Solvable potentials from below for a three-term power-law potential in three dimensions

(a) A particle in three dimensions has H = −∇² + V with V = 9r² + 2r − 1/r (ħ²/2m = 1). E₀ < E₁ < … are its levels with angular momentum ℓ = 1. Bound the first levels from below, each by its own solvable potential, and enclose the spacing E₁ − E₀.
(b) As in (a), with ℓ = 2.

Bounds are rounded outwards (lower ones down, upper ones up). Percentages and bounds on E₁ − E₀ come from the rounded numbers as printed.

(a) Writing ψ = rYf(r), with Y a spherical harmonic, makes f a radial function in 5 dimensions, with ∇²f = f″ + 4f′/r and weight r⁴.

By the min–max principle, V ≥ V₀ + C everywhere puts each level at least C above the matching level of V₀. The best V₀ can differ for each n.

Level n = 0. The isotonic potential V₀ = 9r² − 11/(16r²) has levels eₙ = 3(4n + 9/2). Since
  r²(V − V₀ − 4/3) = 2r³ − 4r²/3 − r + 11/16 = 2r(r − 2/3)² + (4/3)(r − 17/24)² + 1/54 ≥ 0
min–max gives E₀ ≥ 27/2 + 4/3 = 89/6.

Level n = 1. With the same comparison to V₀ = 9r² − 11/(16r²), min–max gives E₁ ≥ 51/2 + 4/3 = 161/6.

Level n = 2. With the same comparison to V₀ = 9r² − 11/(16r²), min–max gives E₂ ≥ 75/2 + 4/3 = 233/6.

Upper bounds. The eigenvalues of H on any two-dimensional subspace, its Ritz values, lie above E₀ and E₁ in turn. Take φ = r² e^(−5r) and the orthogonal χ = (r − 9/10)φ. Matrix elements are taken as (g, Hh) = ∫(g′h′ + Vgh). Averaging over the normalized φ², ⟨rⁿ⁺¹⟩/⟨rⁿ⟩ = (n + 9)/10, so ⟨1/r²⟩ = 25/14, ⟨1/r⟩ = 5/4, ⟨r⟩ = 9/10, ⟨r²⟩ = 9/10, ⟨r³⟩ = 99/100 and ⟨r⁴⟩ = 297/250. Then
  (φ, Hφ) = ⟨9r² + 2r + 25 − 21/r + 4/r²⟩ = 81/10 + 9/5 + 25 − 105/4 + 50/7 = 2211/140
  (φ, Hχ) = ⟨9r³ − 61r²/10 + 116r/5 − 97/2 + 249/(10r) − 18/(5r²)⟩ = 891/100 − 549/100 + 522/25 − 97/2 + 249/8 − 45/7 = 139/280
  (χ, Hχ) = ⟨9r⁴ − 71r³/5 + 2869r²/100 − 3719r/50 + 1521/20 − 2781/(100r) + 81/(25r²)⟩ = 2673/250 − 7029/500 + 25821/1000 − 33471/500 + 1521/20 − 2781/80 + 81/14 = 36207/14000
  ‖χ‖² = ⟨r² − 9r/5 + 81/100⟩ = 9/10 − 81/50 + 81/100 = 9/100
The Ritz values solve (E − 2211/140)(E − 4023/140) = 19321/7056, so E₀ ≤ 3117/140 − √((453/70)² + 19321/7056) < 15.59 and E₁ ≤ 3117/140 + √((453/70)² + 19321/7056) < 28.95.

So 14.83 ≤ E₀ ≤ 15.59 and 26.83 ≤ E₁ ≤ 28.95, which gives 11.24 ≤ E₁ − E₀ ≤ 14.12. Numerically (not certified) the levels are 15.351, 28.027 and 40.555, so the lower bounds 14.83, 26.83 and 38.83 miss by 4.1%, 9.4% and 14% of the first spacing.

(b) Writing ψ = r²Yf(r), with Y a spherical harmonic, makes f a radial function in 7 dimensions, with ∇²f = f″ + 6f′/r and weight r⁶.

Level n = 0. The isotonic potential V₀ = 9r² − 19/(16r²) has levels eₙ = 3(4n + 13/2). Since
  r²(V − V₀ − 193/90) = 2r³ − 193r²/90 − r + 19/16 = (r − 9/10)²(2r + 131/90) + 17/2000 ≥ 0
min–max gives E₀ ≥ 39/2 + 193/90 = 974/45.

Level n = 1. With the same comparison to V₀ = 9r² − 19/(16r²), min–max gives E₁ ≥ 63/2 + 193/90 = 1514/45.

Level n = 2. With the same comparison to V₀ = 9r² − 19/(16r²), min–max gives E₂ ≥ 87/2 + 193/90 = 2054/45.

Upper bounds. Take φ = r⁴ e^(−7r) and the orthogonal χ = (r − 15/14)φ. Averaging over the normalized φ², ⟨rⁿ⁺¹⟩/⟨rⁿ⟩ = (n + 15)/14, so ⟨1/r²⟩ = 14/13, ⟨1/r⟩ = 1, ⟨r⟩ = 15/14, ⟨r²⟩ = 60/49, ⟨r³⟩ = 510/343 and ⟨r⁴⟩ = 4590/2401. Then
  (φ, Hφ) = ⟨9r² + 2r + 49 − 57/r + 16/r²⟩ = 540/49 + 15/7 + 49 − 57 + 224/13 = 14265/637
  (φ, Hχ) = ⟨9r³ − 107r²/14 + 328r/7 − 233/2 + 1135/(14r) − 120/(7r²)⟩ = 4590/343 − 3210/343 + 2460/49 − 233/2 + 1135/14 − 240/13 = 1504/4459
  (χ, Hχ) = ⟨9r⁴ − 121r³/7 + 10789r²/196 − 17023r/98 + 6115/28 − 21225/(196r) + 900/(49r²)⟩ = 41310/2401 − 61710/2401 + 161835/2401 − 255345/1372 + 6115/28 − 21225/196 + 1800/91 = 47755/17836
  ‖χ‖² = ⟨r² − 15r/7 + 225/196⟩ = 60/49 − 225/98 + 225/196 = 15/196
The Ritz values solve (E − 14265/637)(E − 9551/273) = 9048064/6086535, so E₀ ≤ 54826/1911 − √((12031/1911)² + 9048064/6086535) < 22.28 and E₁ ≤ 54826/1911 + √((12031/1911)² + 9048064/6086535) < 35.11.

So 21.64 ≤ E₀ ≤ 22.28 and 33.64 ≤ E₁ ≤ 35.11, which gives 11.36 ≤ E₁ − E₀ ≤ 13.47. Numerically (not certified) the levels are 21.982, 34.515 and 46.962, so the lower bounds 21.64, 33.64 and 45.64 miss by 2.7%, 7.0% and 11% of the first spacing.